The ground-state spin of Ni₉ as a 9-site fragment of the face-centred cubic lattice

All 9 sites are Ni²⁺ (s = 1). H = Σ J Sᵢ·Sⱼ over 16 bonds (model values, cm⁻¹):
J = 10 on 1–4, 1–5, 1–7, 2–3, 2–5, 2–6, 3–5, 3–6, 3–9, 4–7, 4–8, 5–7, 5–8, 5–9, 6–9, 7–8
Without diagonalizing, which total spin from 0 to 9 has the least energy E(S)? M is the total Sᶻ.

Bounds are rounded outwards (lower ones down, upper ones up). Differences and the percentage come from the printed bounds.

Lieb–Mattis fails on the loop 1–4–7–1, with its 3 antiferromagnetic bonds. A best collinear state turns 4, 5, 6 down and frustrates 1–7, 2–3, 3–9, 7–8, for an energy −160 + 2×40 = −80 and |M| = 3. Others tie with it at |M| = 1.

S(A) sums the spins on the sites A, and a ⊗ b → c gives the sizes of two spins and of their sum. In a coupled state Sᵢ acts as gᵢS(A) (projection theorem), with g = 1 at first. Joining A to B adds the energy K times the product S(A)·S(B), where K = Σ J gᵢgⱼ over the bonds between them:
  Align S(1,8) to 2: g = 1/2.
  Align S(2,9) to 2: g = 1/2.
  S(1,8) with S₇, 2 ⊗ 1 → 2: product (6 − 6 − 2)/2 = −1, K = 2×10×(1/2) = 10, energy −10; g scales by (6 − 1)/6 = 5/6 and 1/6.
  S(1,7,8) with S₄, 2 ⊗ 1 → 1: product (2 − 6 − 2)/2 = −3, K = 2×10×(5/12) + 10×(1/6) = 10, energy −30; g scales by (6 − 3)/2 = 3/2 and −1/2.
  S(2,9) with S₃, 2 ⊗ 1 → 2: product (6 − 6 − 2)/2 = −1, K = 2×10×(1/2) = 10, energy −10; g scales by (6 − 1)/6 = 5/6 and 1/6.
  S(2,3,9) with S₆, 2 ⊗ 1 → 1: product (2 − 6 − 2)/2 = −3, K = 2×10×(5/12) + 10×(1/6) = 10, energy −30; g scales by (6 − 3)/2 = 3/2 and −1/2.
  S(1,4,7,8) with S(2,3,6,9), 1 ⊗ 1 → 2: product (6 − 2 − 2)/2 = 1, K = 0, energy 0; g scales by 1/2 and 1/2.
  S(1,2,3,4,6,7,8,9) with S₅, 2 ⊗ 1 → 1: product (2 − 6 − 2)/2 = −3, K = 4×10×(5/16) + 2×10×(1/8) = 15, energy −45.
So min E ≤ −2×10 − 2×30 − 45 = −125, with S = 1. A matrix-product state certifies E(1) ≤ −126.89. Any sector with a lower bound above that is out.

Split H − 30M into solvable pieces, whose minima add up to a lower bound. M′ is a piece's own M:
  5 S₄·S(1,8) − 10M′ is least at 1 ⊗ 2 → 1: 5×(−3) − 10×1 = −25; likewise S₆·S(2,9)
  2.5 S₅·S(1,8) − 5M′ is least at 1 ⊗ 2 → 1: 2.5×(−3) − 5×1 = −12.5; likewise S₅·S(2,9)
  2.5 S₅·S(1,2,8,9) is least at 1 ⊗ 4 → 3: 2.5×(−5) = −12.5
  2.5 S(1,4,7)² − 10M′ is least at spin 1: 2.5×2 − 10×1 = −5; likewise S(2,3,6)², S(3,6,9)² and S(4,7,8)²
  2.5 S(1,5,7)² − 5M′ is least at spin 0: 2.5×0 − 5×0 = 0; likewise S(2,3,5)², S(3,5,9)² and S(5,7,8)²
Bonds in several pieces get their full J: 2×5 = 10 on 1–4, 1–7, 3–5, 3–6; 5 + 2×2.5 = 10 on 1–5 (and bonds equivalent by symmetry). The pieces' fields total 2×10 + 2×5 = 30 on 1, 2, 3, 7, 8, 9; 3×10 = 30 on 4, 6; 6×5 = 30 on 5. Subtract the squares' s(s+1) terms, 120. The sum is −2×25 − 2×12.5 − 12.5 − 4×5 − 120 = −227.5, so at M = S, E(S) ≥ −227.5 + 30S. That reaches −126.89 at S ≈ 3.35, and excludes S ≥ 4.

A moment bound minimizes ⟨H⟩ requiring only ⟨O†O⟩ ≥ 0 for spin polynomials O of a given degree (at degree 3, scalars and vectors on connected sites), and that S² acts as S(S+1) in the moments used. Optimality adds two facts about a sector's lowest state: ⟨[H, Sᵢ·Sⱼ×Sₖ]⟩ = 0, and ⟨[O, [H, O]]⟩ ≥ 0 for O = Σ c Sᵢ·Sⱼ. Certified bounds on E(S) (costs are for S = 1), with a dash where one wasn't run:
S | multiplets | degree 1 (13 moments, <0.1 s) ≥ | degree 2 (181, 0.1 s) ≥ | + optimality (181, 0.1 s) ≥ | + degree 3 (776, 0.7 s) ≥ | trial ≤
0 | 232 | −175.01 | −129.28 | −129.19 | −125.79 | −125.71
1 | 603 | −180.01 | −127.45 | −127.28 | −126.90 | −126.89
2 | 750 | −177.33 | −120.25 | −120.13 | −117.50 | −117.11
3 | 672 | −169.50 | −107.76 | – | – | –
The spins not listed are already excluded.

Degree 1 removes none; degree 2 removes S = 2 and 3; optimality removes none; degree 3 removes S = 0. E(1) is enclosed to 0.01 cm⁻¹ (0.0079% of 126.89). So the ground state has S = 1. The lowest level of another spin lies between −125.79 + 126.89 = 1.1 and −125.71 + 126.9 = 1.19 cm⁻¹ higher.

Uncertified mean ⟨Sᶻᵢ⟩ at M = S = 1 in the last relaxation (trial state in brackets): 0.50 (0.50) on {1,2,8,9}, 0.20 (0.20) on {3,7}, −0.45 (−0.45) on {4,6}, −0.50 (−0.50) on {5}.